Barta's bound for the XY model on a 16-site fragment of the square lattice

For 16 spins 1/2, H = Σ (SᵢˣSⱼˣ + SᵢʸSⱼʸ) over 21 bonds: the path 3–4–…–9, the path 10–11–…–16, 1–5, 2–7, 3–10, 4–11, 5–12, 6–13, 7–14, 8–15, 9–16. Bound the lowest energy E with total Sᶻ = 0, and the step from E to the lowest energy with Sᶻ = 1.

Bounds are rounded outwards (lower ones down, upper ones up) unless marked “about”, and the stars' minima are rounded down. Errors and the step's range come from the printed bounds.

Rotating the sublattice {3,5,7,9,11,13,15} by π about z (Marshall) makes every exchange element −1/2, so E ≥ min Hψ/ψ for any ψ > 0 on the 12,870 configurations with 8 spins down. If a counts antiparallel bonds, ψ = 1 has Hψ/ψ = −0.5a. As a is at most 20 and averages 21×2×8×8/(16×15) = 56/5, −10 ≤ E ≤ −5.600.

Take ψ = tᵃ with t = 1.16. Exchanging an antiparallel bond's spins adds −½t^(the change in a) to the diagonal energy. The worst configuration at each a:
a | configurations | down spins of the worst | Hψ/ψ
20 | 4 | {1,3,5,7,9,11,13,15} | −½(2t⁻² + 8t⁻³ + 7t⁻⁴ + 3t⁻⁵) ≥ −5.953
19 | 8 | {1,4,6,7,9,10,12,15} | −½(1 + 2t⁻¹ + 4t⁻² + 7t⁻³ + 3t⁻⁴ + 2t⁻⁵) ≥ −6.396
18 | 34 | {2,4,5,7,9,10,13,15} | −½(1 + 4t⁻¹ + 3t⁻² + 6t⁻³ + 4t⁻⁴) ≥ −6.366
17 | 84 | {1,3,6,7,9,11,12,15} | −½(3 + 7t⁻¹ + 3t⁻² + 3t⁻³ + t⁻⁴) ≥ −6.870
16 | 214 | {1,2,3,6,9,11,13,15} | −½(4t + 2 + 2t⁻¹ + 6t⁻² + 2t⁻³) ≥ −7.053
15 | 488 | {2,4,5,6,9,10,14,15} | −½(t³ + t + 4 + 7t⁻¹ + 2t⁻²) ≥ −7.121
14 | 960 | {1,3,6,7,8,11,12,15} | −½(t³ + 3t + 4 + 5t⁻¹ + t⁻²) ≥ −7.048
13 | 1604 | {1,3,7,8,9,11,12,14} | −½(t³ + 2t² + 3t + 4 + 2t⁻¹ + t⁻²) ≥ −7.100
12 | 2182 | {3,5,6,7,8,10,12,15} | −½(t³ + t² + 7t + 3) ≥ −7.014
11 | 2480 | {1,6…11,13} | −½(t⁴ + t³ + 3t² + 3t + 3) ≥ −6.945
10 | 2130 | {1,3,6…10,13} | −½(t⁴ + 3t³ + 2t² + 3t + 1) ≥ −6.833
9 | 1420 | {4…9,11,12} | −½(t⁴ + 4t³ + 3t² + t) ≥ −6.626
8 | 716 | {1,3…9} | −½(t⁵ + 3t⁴ + t³ + 2t² + t) ≥ −6.473
7 | 360 | {1,2,3,7,8,10,14,15} | −½(t⁵ + t⁴ + 5t³) ≥ −5.858
6 | 140 | {2,3,4,7…11} | −½(t⁵ + 2t⁴ + 2t³ + t²) ≥ −5.095
5 | 28 | {1,2,4,5,6,11,12,13} | −½(t⁴ + 3t³ + t) ≥ −3.827
4 | 10 | {1,2,5,6,7,12,13,14} | −½(2t⁵ + 2t⁴) ≥ −3.911
3 | 8 | {1…5,10,11,12} | −½(t⁵ + t⁴ + t³) ≥ −2.736
So E ≥ −7.121. Raising t worsens the row a = 13, and lowering it a = 15. Numerically, those values of a hold 19% and 13% of the true state's weight.

For comparison, a star of d bonds with Sᶻ = m has its lowest level at −Δ/4 − ½√((d+1)²/4 + (Δ² − 1)m²) if |m| ≤ (d − 1)/2, where Δ = 0 is the zz coupling. Its polarized states, at Δd/4, lie higher. H is the sum of the stars of 2, 3 and 4 bonds around {3,5,7,9,11,13,15}, with the minima −½√(1.5² − 1×0.5²), −4/4 and −½√(2.5² − 1×0.5²), so E ≥ −2×0.708 − 3×1 − 2×1.225 = −6.866.

The eigenvector certifies −6.25340 ≤ E ≤ −6.25339. Barta's and Rayleigh's bounds, each optimized, with parameters counted after symmetry and errors relative to that upper end:
  tᵃ (1 parameter): −7.117 (14%) and −6.051 (3.2%)
  a factor per bond (11 parameters, 0.2 s): −6.866 (9.8%) and −6.093 (2.6%)
  + pairs at distance 2 (26 parameters, 0.6 s): −6.504 (4.0%) and −6.216 (0.60%)
  + all pairs (55 parameters, 3 s): −6.396 (2.3%) and −6.2489 (0.072%)
Rayleigh's best t is about 1.194, and at its unrounded value Barta's bound is about −7.3.

With 7 spins down, such functions give [−6.324, −6.1603]. So by them alone the step lies between −6.324 + 6.2489 = −0.0751 and −6.1603 + 6.396 = 0.2357, which doesn't even show its sign. That sector's eigenvector certifies [−6.16589, −6.16588], and the two eigenvectors narrow the difference to [0.0875, 0.08752].